Anticommutation bounds for the XY model on a 15-site fragment of the kagome lattice

With Pauli matrices X, Y, Z on 15 sites, H is the sum of
4XᵢXⱼ − YᵢYⱼ on i–j = 1–2, 1–3, 2–3, 2–5, 3–4, 5–6, 5–7, 6–7, 7–8, 8–9, 9–10, 9–11, 10–11, 11–14, 12–13, 13–14, 13–15, 14–15
Bound its lowest eigenvalue E₀.

Bounds, including those on the stars' eigenvalues, are rounded outwards (lower ones down, upper ones up). Percentages come from the printed bounds.

The 36 terms alone give E₀ ≥ −18×4 − 18×1 = −90. If strings P anticommute in pairs, (Σ cP)² = Σ c². Split H into such groups, and add up their minima:
  4X₁X₂ − Y₁Y₃ ≥ −√17
  −Y₁Y₂ + 4X₁X₃ ≥ −√17
  4X₂X₃ − Y₃Y₄ ≥ −√17
  −Y₂Y₃ + 4X₃X₄ ≥ −√17
  4X₂X₅ − Y₅Y₆ ≥ −√17
  −Y₂Y₅ + 4X₅X₇ ≥ −√17
  4X₅X₆ − Y₆Y₇ ≥ −√17
  −Y₅Y₇ + 4X₇X₈ ≥ −√17
  4X₆X₇ − Y₇Y₈ ≥ −√17
  4X₈X₉ − Y₉Y₁₁ ≥ −√17
  −Y₈Y₉ + 4X₉X₁₀ ≥ −√17
  −Y₉Y₁₀ + 4X₁₀X₁₁ ≥ −√17
  4X₉X₁₁ − Y₁₀Y₁₁ ≥ −√17
  4X₁₁X₁₄ − Y₁₄Y₁₅ ≥ −√17
  −Y₁₁Y₁₄ + 4X₁₄X₁₅ ≥ −√17
  4X₁₂X₁₃ − Y₁₃Y₁₅ ≥ −√17
  −Y₁₂Y₁₃ + 4X₁₃X₁₄ ≥ −√17
  −Y₁₃Y₁₄ + 4X₁₃X₁₅ ≥ −√17
So E₀ ≥ −18×√17 ≥ −74.216.

Or split H into stars, each with half of each of one site's bonds. Their lowest eigenvalues are at least −4.124 for {1,6,8,10,15}, −6.106 for {2,3,5,7,9,11,13,14} and −2.5 for {4,12}, so E₀ ≥ −74.468.

From above, take a stabilizer state with Y₃Y₄ = Y₁₂Y₁₃ = +1 and X₁X₂ = X₂X₅ = X₃X₄ = X₅X₆ = X₅X₇ = X₇X₈ = X₈X₉ = X₉X₁₀ = X₉X₁₁ = X₁₁X₁₄ = X₁₂X₁₃ = X₁₄X₁₅ = −1. Then X₆X₇ = X₅X₆·X₅X₇ = +1 (frustrated) and X₁₀X₁₁ = X₉X₁₀·X₉X₁₁ = +1 (frustrated). The other 20 terms average 0, as each anticommutes with one of these (Y₁Y₂ with X₂X₅, X₁X₃ with Y₃Y₄, Y₁Y₃ with X₁X₂, X₂X₃ with Y₃Y₄, Y₂Y₃ with X₁X₂, Y₂Y₅ with X₁X₂, Y₅Y₆ with X₂X₅, Y₅Y₇ with X₂X₅, …). So E₀ ≤ −12×4 − 2×1 + 2×4 = −42.

A Lanczos vector on 32,768 states certifies E₀ ≤ −44.79171. Relative to that upper bound, the groups are 66% off, the stars 66% and the stabilizer state 6.2%. A moment bound minimizes ⟨H⟩ requiring only ⟨O†O⟩ ≥ 0, for O in the span of 1 and:
  the 45 single Paulis (168 moments after symmetry): E₀ ≥ −66.001, 47% off
  the 36 terms, knowing only which anticommute (Lovász): E₀ ≥ −74.216, 66% off
  the terms, with their true products (301 moments): E₀ ≥ −46.507, 3.8% off
  + all strings on a site or bond (1506 moments, 2 s): E₀ ≥ −45.622, 1.9% off
  + products of touching terms (2944 moments, 9 s): E₀ ≥ −44.973, 0.40% off

Uncertified means of each type of term:
term | Lovász | last relaxation | a ground state
XX | −0.970 | −0.522 | −0.524
YY | 0.243 | 0.411 | 0.394